A ring of 24 squares around 1/10 of a flux quantum

A B C · · · ·
D E F G H · ·
I ○ ○ J K L M
N O ○ ○ P · ·
Q R S T U · ·
V W · · X · ·

A flux f = 1/10 threads the hole ○, and the lettered unit squares are field-free, with Neumann walls. Bound the lowest eigenvalue λ₁ of the continuum magnetic Laplacian.

Bounds, including those on the difference between two levels, are rounded outwards (lower ones down, upper ones up). Gaps and that difference come from the printed bounds.

For an upper bound, let ψ have constant modulus, and let its phase change only across the strips from the hole to the outside: I, P, S and T of length 1; BE, CF, GJ and NO of length 2; ORW of length 3; JKLM of length 4. They cross at right angles in J and O, and add like resistors, to Σ1/length = 79/12, so λ₁ ≤ (π/5)²/(24×79/12) ≤ 0.00250.

From below, split ψ into its means on the squares and a remainder, which costs at least π². That gives 1/λ₁ ≤ 1/a + 1/π², where a is the lowest level of the squares' graph Laplacian, with the phase π/5 on RS. Less 0.00145, that matrix has these Gaussian pivots:

square | neighbours | diagonal | pivot
A | B D | 1.99855 | 1.999
B | A C E | 2.99855 | 2.498
C | B F | 1.99855 | 1.598
D | A E I | 2.99855 | 2.373
E | B D F | 2.99855 | 1.839
F | C E G | 2.99855 | 1.424
G | F H J | 2.99855 | 2.296
H | G K | 1.99855 | 1.563
I | D N | 1.99855 | 1.245
J | G K | 1.99855 | 1.419
K | H J L P | 3.99855 | 2.180
L | K M | 1.99855 | 1.540
M | L | 0.99855 | 0.349
N | I O Q | 2.99855 | 2.152
O | N R | 1.99855 | 1.534
P | K U | 1.99855 | 1.133
Q | N R V | 2.99855 | 2.385
R | O Q S W | 3.99855 | 2.628
S | R T | 1.99855 | 1.618
T | S U | 1.99855 | 1.381
U | P T X | 2.99855 | 1.360
V | Q W | 1.99855 | 1.410
W | R V | 1.99855 | 0.253
X | U | 0.99855 | 0.00019

All 24 are positive, so a > 0.00145 and λ₁ ≥ 0.00144. On Crouzeix–Raviart triangles of diameter h:

h | edges | Liu's bound | linear Ritz | gap/Ritz | time
1 | 163 | 0.00160 | 0.00201 | 20% | 20 ms
1/2 | 614 | 0.00169 | 0.00186 | 9.1% | 40 ms
1/4 | 2380 | 0.001742 | 0.001807 | 3.6% | 70 ms
1/8 | 9368 | 0.001760 | 0.001787 | 1.5% | 0.4 s

Given Liu's bound on a higher level, Lehmann–Goerisch with quartic elements encloses two.

f | graph bound | given | λ₁ | λ₂ | strips' bound
1/16 | 0.000568 | λ₃ ≥ 0.192 | 0.0006932 to 0.0006933 | 0.1293 to 0.1294 | π²/10112 ≤ 0.000977
1/10 | 0.00144 | λ₃ ≥ 0.198 | 0.001773 to 0.001774 | 0.1235 to 0.1236 | π²/3950 ≤ 0.00250
1/8 | 0.00226 | λ₃ ≥ 0.203 | 0.002768 to 0.002769 | 0.1188 to 0.1189 | π²/2528 ≤ 0.00391
1/4 | 0.00903 | λ₃ ≥ 0.229 | 0.01099 to 0.01100 | 0.09249 to 0.09250 | π²/632 ≤ 0.0157
3/8 | 0.0199 | λ₃ ≥ 0.251 | 0.02438 to 0.02439 | 0.06664 to 0.06665 | 9π²/2528 ≤ 0.0352
7/16 | 0.0267 | λ₃ ≥ 0.258 | 0.03267 to 0.03268 | 0.05511 to 0.05513 | 49π²/10112 ≤ 0.0479
1/2 | 0.0318 | λ₃ ≥ 0.26 | 0.03912 to 0.03914 | 0.04757 to 0.04758 | π²/158 ≤ 0.0625

At f = 1/2 they avoid crossing by 0.00843 to 0.00846, and the lower quartic state has these probabilities, in percent and uncertified:

7.0 7.2 7.5   ·   ·   ·   ·
6.1 6.9 7.2 6.9 6.6   ·   ·
4.1   ○   ○ 6.3 5.7 6.2 6.7
2.3 1.6   ○   ○ 3.4   ·   ·
1.6 1.0 0.1 0.4 1.5   ·   ·
1.3 1.1   ·   · 1.3   ·   ·